Charge transfer with five strictly correlated electrons on 7 sites of a square lattice

A finite lattice model has five electrons, at most two per site. The sites are A (1,0), B (2,0), C (0,1), D (1,1), E (1,2), F (0,3), G (1,3):

    A B
  C D
    E
  F G

The gate-screened pair energy 100(1/r − 1/√(r² + 4)) is rounded to w = 55, 30, 15, 11, 6, 5, 3 at squared distances r² = 1, 2, 4, 5, 9, 10, 13. A pair on one site has w = 110. For 0 ≤ x ≤ 1 the mean occupations are ρ = A x, B x, C 0.3, D 0.3, E 0.7, F 2 − x, G 1.7 − x. A plan is a mixture of configurations (lists of occupied sites) with these means, and V(x) is the least mean repulsion of any plan.

The pair energies are
    A   B   C   D   E   F   G
A 110  55  30  55  15   5   6
B     110  11  30  11   3   5
C         110  55  30  15  11
D             110  55  11  15
E                 110  30  55
F                     110  55
G                         110

Lower bounds. For a potential u on the sites, let c be the least of repulsion minus summed u over the 266 configurations. Averaging over a plan gives V(x) ≥ c + Σ u_i ρ_i(x), a line of slope u_A + u_B − u_F − u_G. Each u below is optimal at the stated x, and a configuration that attains c is in brackets.
1. At x = 0, u = (9, 0, 49, 70, 188, 232, 253) has c = 366 − 914 = −548 (AEFFG) and Σuρ = 1061.4 − 476x, so V ≥ 513.4 − 476x.
2. At x = 1, u = (41, 0, 12, 56, 56, 74, 47) has c = 205 − 183 = 22 (ABCEF) and Σuρ = 287.5 − 80x, so V ≥ 309.5 − 80x.
3. Lines 1 and 2 cross at x ≈ 0.51, where u = (26, 0, 12, 38, 80, 126, 132) has c = 240 − 364 = −124 (ABEFG) and Σuρ = 547.4 − 232x, so V ≥ 423.4 − 232x.
4. Lines 1 and 3 cross at x ≈ 0.37, where u = (9, 0, 47, 70, 146, 178, 201) has c = 366 − 712 = −346 (AEFFG) and Σuρ = 835 − 370x, so V ≥ 489 − 370x.
5. Lines 2 and 3 cross at x ≈ 0.75, where u = (30, 0, 12, 45, 56, 99, 72) has c = 196 − 213 = −17 (ABCFG) and Σuρ = 376.7 − 141x, so V ≥ 359.7 − 141x.
6. Lines 1 and 4 cross at x ≈ 0.23, where u = (9, 0, 49, 70, 146, 190, 211) has c = 366 − 746 = −380 (AEFFG) and Σuρ = 876.6 − 392x, so V ≥ 496.6 − 392x.
7. Lines 3 and 4 cross at x ≈ 0.48, where u = (26, 0, 49, 75, 117, 163, 169) has c = 252 − 524 = −272 (ACEFG) and Σuρ = 732.4 − 306x, so V ≥ 460.4 − 306x.
8. Lines 2 and 5 cross at x ≈ 0.82, where u = (41, 0, 12, 56, 56, 88, 61) has c = 196 − 202 = −6 (ABCFG) and Σuρ = 339.3 − 108x, so V ≥ 333.3 − 108x.
9. Lines 4 and 6 cross at x ≈ 0.35, where u = (9, 0, 47, 70, 146, 188, 211) has c = 366 − 742 = −376 (AEFFG) and Σuρ = 872 − 390x, so V ≥ 496 − 390x.
10. Lines 4 and 7 cross at x ≈ 0.45, where u = (11, 0, 49, 72, 129, 178, 184) has c = 366 − 680 = −314 (AEFFG) and Σuρ = 795.4 − 351x, so V ≥ 481.4 − 351x.

Upper bounds. At both ends, and wherever the highest line changes, a plan attains it:
x = 0: 0.4 EFFGG + 0.3 CEFFG + 0.3 DFFGG costs 0.4·610 + 0.3·406 + 0.3·492 = 513.4.
Lines 1 and 6, x = 16.8/84 = 0.2: 0.3 DFFGG + 0.2 AEFFG + 0.2 BEFFG + 0.2 CEFGG + 0.1 CEFFG costs 0.3·492 + 0.2·366 + 0.2·357 + 0.2·427 + 0.1·406 = 418.2.
Lines 6 and 9, x = 0.6/2 = 0.3: 0.3 AEFFG + 0.2 BCFGG + 0.2 DEFFG + 0.1 BEFFG + 0.1 CEFGG + 0.1 DFFGG costs 0.3·366 + 0.2·281 + 0.2·427 + 0.1·357 + 0.1·427 + 0.1·492 = 379.
Lines 9 and 4, x = 7/20 = 0.35: 0.35 AEFFG + 0.25 BCFGG + 0.25 DEFFG + 0.05 BDFGG + 0.05 BEFFG + 0.05 CEFGG costs 0.35·366 + 0.25·281 + 0.25·427 + 0.05·304 + 0.05·357 + 0.05·427 = 359.5.
Lines 4 and 10, x = 7.6/19 = 0.4: 0.4 AEFFG + 0.2 BCFGG + 0.2 DEFFG + 0.1 BCEFG + 0.1 BDFGG costs 0.4·366 + 0.2·281 + 0.2·427 + 0.1·226 + 0.1·304 = 341.
Lines 10 and 7, x = 21/45 = 7/15: 7/15 AEFFG + 7/30 BCEFG + 1/6 BDFGG + 1/15 BDFFG + 1/15 CDFGG costs (7/15)·366 + (7/30)·226 + (1/6)·304 + (1/15)·298 + (1/15)·353 = 317.6.
Lines 7 and 3, x = 37/74 = 0.5: 0.4 AEFFG + 0.2 BCEFG + 0.2 BDFGG + 0.1 ACEFG + 0.1 BDFFG costs 0.4·366 + 0.2·226 + 0.2·304 + 0.1·252 + 0.1·298 = 307.4.
Lines 3 and 5, x = 63.7/91 = 0.7: 0.4 ABEFG + 0.3 ACEFG + 0.3 BDFFG costs 0.4·240 + 0.3·252 + 0.3·298 = 261.
Lines 5 and 8, x = 26.4/33 = 0.8: 0.5 ABEFG + 0.2 BCDFG + 0.1 ABEFF + 0.1 ACEFG + 0.1 ADFFG costs 0.5·240 + 0.2·211 + 0.1·267 + 0.1·252 + 0.1·328 = 246.9.
Lines 8 and 2, x = 23.8/28 = 0.85: 0.4 ABEFG + 0.15 ABDFG + 0.15 ABEFF + 0.15 ACEFG + 0.15 BCDFG costs 0.4·240 + 0.15·240 + 0.15·267 + 0.15·252 + 0.15·211 = 241.5.
x = 1: 0.4 ABEFG + 0.3 ABCEF + 0.3 ABDFG costs 0.4·240 + 0.3·205 + 0.3·240 = 229.5.
Mixing neighbouring plans attains it in between, so V is exact throughout. Its greatest sag below its end-to-end chord is 64.05, and relative to that the largest gap was 56% with 2 lines, 23% with 3, 7.0% with 4, 4.0% with 5, 2.8% with 6 and 1.4% with 7 to 9.

At a kink two potentials are optimal, so their difference stops a combination of counts n from fluctuating:
x | slope | in every optimal plan
0.2 | −476 → −392 | n(EFG) = 4
0.3 | −392 → −390 | n(CF) = 2
0.35 | −390 → −370 | n(FG) = 3
0.4 | −370 → −351 | 19n(EG) + 2n(BF) = 42
7/15 | −351 → −306 | 10n(A) + 6n(D) + 5n(BC) + n(E) = 11
0.5 | −306 → −232 | n(AB) = 1
0.7 | −232 → −141 | 7n(D) + 4n(A) − 24n(E) − 27n(F) − 60n(G) = −107, and also n(G) = 1
0.8 | −141 → −108 | n(AD) − n(FG) = −1
0.85 | −108 → −80 | n(FG) = 2
For any bias b between −232 and −141, V(x) − bx is least at x = 0.7.